Two strictly correlated dipoles in a dome-shaped dot with an exponential core

In the continuous plane, two dipoles have a density ρ that is the sum of a part ∝ exp(−2r), holding 1.5, and a part ∝ (1 − r²/36)^(3/2) for r < 6, holding 0.5. Pairs at distance d repel with w = 1/d³. V is the least mean repulsion of any plan, a joint distribution of the two positions with density ρ.

Bounds on the repulsion are rounded outwards (lower ones down, upper ones up). Gaps come from the printed numbers.

The distance is at most r₁ + r₂, with equality on opposite sides of the centre. Its mean is therefore at most ∫rρ ≈ 1.5·1 + 0.5·2.945 ≈ 2.973, and as w is falling and convex, V ≥ w(∫rρ) ≥ 0.0380. Convexity also makes it best to match small radii with large ones, since swapping partners brings two distances closer together whenever one pair has both larger radii. With N(r) the mean number within r, the optimal plan has N(r₁) = t and N(r₂) = 2 − t, for t uniform in (0, 1). The two radii meet at r = 1.09.

To bound its energy, cut t into K equal slices. Since w is convex, a pair's mean repulsion in a slice is at least w at its mean distance (Jensen), and at most the chord of w there, drawn across all distances that the positions' ranges allow (w at the least, if they are unbounded). For K = 5, with the chords from unrounded radii:
t | inner radius | outer radius | mean distance | repulsion ≥ | ≤
0 to 0.2 | 0 to 0.314 | 3.42 to ∞ | 0.198 + 4.26 | 0.0112 | 0.0251
0.2 to 0.4 | 0.314 to 0.496 | 2.38 to 3.42 | 0.406 + 2.86 | 0.0287 | 0.0351
0.4 to 0.6 | 0.496 to 0.673 | 1.76 to 2.38 | 0.5839 + 2.043 | 0.0551 | 0.0630
0.6 to 0.8 | 0.673 to 0.865 | 1.37 to 1.76 | 0.7675 + 1.552 | 0.0801 | 0.0879
0.8 to 1 | 0.865 to 1.09 | 1.09 to 1.37 | 0.9736 + 1.223 | 0.0943 | 0.1020

Averaging over the slices, with the last upper bound standing for V in gap/V:
K | V ≥ | V ≤ | gap/V | time
1 | 0.0380 | 0.7749 | 1351% | <0.01 s
2 | 0.0509 | 0.1269 | 139% | <0.01 s
5 | 0.05388 | 0.06262 | 16% | 0.02 s
20 | 0.05449 | 0.05503 | 0.99% | 0.04 s
100 | 0.0545355 | 0.0545603 | 0.045% | 0.2 s
500 | 0.05453714 | 0.05453873 | 0.0029% | 0.9 s

The dual certificate is the Kantorovich potential u, with u′(r) = w′(r + f), where f is the partner's radius, and u(∞) = 0. Then u(r₁) + u(r₂) − w(d) is greatest on the plan, where it equals 0.2322, so V = ∫ρu − 0.2322. Uncertified values:
r | N(r) | f | w(r + f) | u(r) | u(f)
0.06 | 0.010 | 5.344 | 0.0063 | 0.2320 | 0.0065
0.14 | 0.050 | 4.68 | 0.0089 | 0.2317 | 0.0095
0.26 | 0.147 | 3.79 | 0.0151 | 0.2307 | 0.0166
0.41 | 0.303 | 2.82 | 0.0297 | 0.2280 | 0.0339
0.54 | 0.451 | 2.19 | 0.0491 | 0.2228 | 0.0585
0.67 | 0.596 | 1.7686 | 0.0690 | 0.2138 | 0.0874
0.82 | 0.755 | 1.4451 | 0.0860 | 0.1987 | 0.1195
0.97 | 0.898 | 1.2219 | 0.0950 | 0.1802 | 0.1469
1.2 | 1.086 | 0.988 | 0.0955 | 0.1498 | 0.1779
1.5 | 1.276 | 0.790 | 0.0833 | 0.1134 | 0.2021
2.4 | 1.605 | 0.491 | 0.0414 | 0.0484 | 0.2252
3.8 | 1.855 | 0.258 | 0.0150 | 0.0164 | 0.2307